Building the Kantorovich potential of four electrons on 8 sites of a square lattice

A finite lattice model has four electrons, at most two per site. The sites are A (0,0), B (0,1), C (1,1), D (0,2), E (1,2), F (2,2), G (0,3), H (1,3):

  A
  B C
  D E F
  G H

The Coulomb pair energy 120/r is rounded to w = 120, 85, 60, 54, 42, 40, 38 at squared distances r² = 1, 2, 4, 5, 8, 9, 10. A pair on one site has w = 360. The mean occupations are ρ = A 0.9, B 0.7, C 0.5, D 0.5, E 0.4, F 0.3, G 0.4, H 0.3. A plan is a mixture of configurations (lists of occupied sites) with these means, and V is the least mean repulsion of any plan. No quantum state with these occupations has less.

The pair energies are
    A   B   C   D   E   F   G   H
A 360 120  85  60  54  42  40  38
B     360 120 120  85  54  60  54
C         360  85 120  85  54  60
D             360 120  60 120  85
E                 360 120  85 120
F                     360  54  85
G                         360 120
H                             360

Given any potential u on the sites, call a configuration's repulsion minus its sum of u its net energy. If c is the lowest of the 266 net energies, averaging gives V ≥ c + Σ u_i ρ_i. Start from u = 0. The lowest configuration is ACFG, so V ≥ c = 85 + 42 + 40 + 85 + 54 + 54 = 360.

If every lowest configuration has at most k electrons in a set S, but ρ(S) > k, raising u on S by δ gains δ(ρ(S) − k), until a fuller configuration ties. Each step scans many sets for an S with a large gain. It lists the configurations that are lowest, then one that ties with them soonest and its present net energy.
1. S = BCDE has ρ = 2.1 but gets 1 from ACFG. ACDH has 2 there, at 413, so δ = 53. Now u = (0, 53, 53, 53, 53, 0, 0, 0), c = 307, V ≥ 418.3.
2. S = BDE has ρ = 1.6 but gets at most 1 from ACDH, ACFG. ABEG has 2 there, at 444 − 53 − 53 = 338, so δ = 31. Now u = (0, 84, 53, 84, 84, 0, 0, 0), c = 276, V ≥ 436.9.
3. S = ABC has ρ = 2.1 but gets 2 from ABEG, ACDH. ABCH has 3 there, at 477 − 84 − 53 = 340, so δ = 64. Now u = (64, 148, 117, 84, 84, 0, 0, 0), c = 148, V ≥ 443.3.
4. S = BD has ρ = 1.2 but gets 1 from ABCH, ABEG, ACDH. ABDF has 2 there, at 456 − 64 − 148 − 84 = 160, so δ = 12. Now u = (64, 160, 117, 96, 84, 0, 0, 0), c = 136, V ≥ 445.7.
5. S = BCDE has ρ = 2.1 but gets 2 from ABCH, ABDF, ABEG, ACDH. BCDF has 3 there, at 524 − 160 − 117 − 96 = 151, so δ = 15. Now u = (64, 175, 132, 111, 99, 0, 0, 0), c = 106, V ≥ 447.2.
6. S = ACEF has ρ = 2.1 but gets at most 2 from ABCH, ABDF, ABEG, ACDH, BCDF, BCDH. ACDF has 3 there, at 417 − 64 − 132 − 111 = 110, so δ = 4. Now u = (68, 175, 136, 111, 103, 4, 0, 0), c = 98, V ≥ 447.6.

The lowest configurations can now be mixed into ρ, and such a plan attains the bound:
probability | configuration | repulsion | sum of u
0.4 | ABEG | 120 + 54 + 40 + 85 + 60 + 85 = 444 | 346
0.2 | ACDH | 85 + 60 + 38 + 85 + 60 + 85 = 413 | 315
0.1 | ABCH | 120 + 85 + 38 + 120 + 54 + 60 = 477 | 379
0.1 | ABDF | 120 + 60 + 42 + 120 + 54 + 60 = 456 | 358
0.1 | ACDF | 85 + 60 + 42 + 85 + 85 + 60 = 417 | 319
0.1 | BCDF | 120 + 120 + 54 + 85 + 85 + 60 = 524 | 426
Hence V = 0.4·444 + 0.2·413 + 0.1·477 + 0.1·456 + 0.1·417 + 0.1·524 = 447.6, which is 528.45 below the mean field, ½Σ_ij w_ij ρ_i ρ_j = 976.05. Relative to that 528.45, the gap was 17% initially, 5.5% after step 1, 0.81% after step 3 and 0.076% after step 5.

Other starting points would have given:
trial potential | u, rounded | lowest | V ≥ | gap
the Hartree potential Σ_j w_ij ρ_j | 542, 570, 496, 500, 478, 351, 395, 374 | ABEG | 410.5 | 7.0%
the Fermi–Amaldi potential, 3/4 of Σ_j w_ij ρ_j | 407, 428, 372, 375, 359, 263, 296, 281 | ABEG | 418.6 | 5.5%
the potential of ρ less the one unit of charge nearest the site (its own first) | 206, 282, 256, 260, 262, 170, 179, 182 | ACDH | 431.8 | 3.0%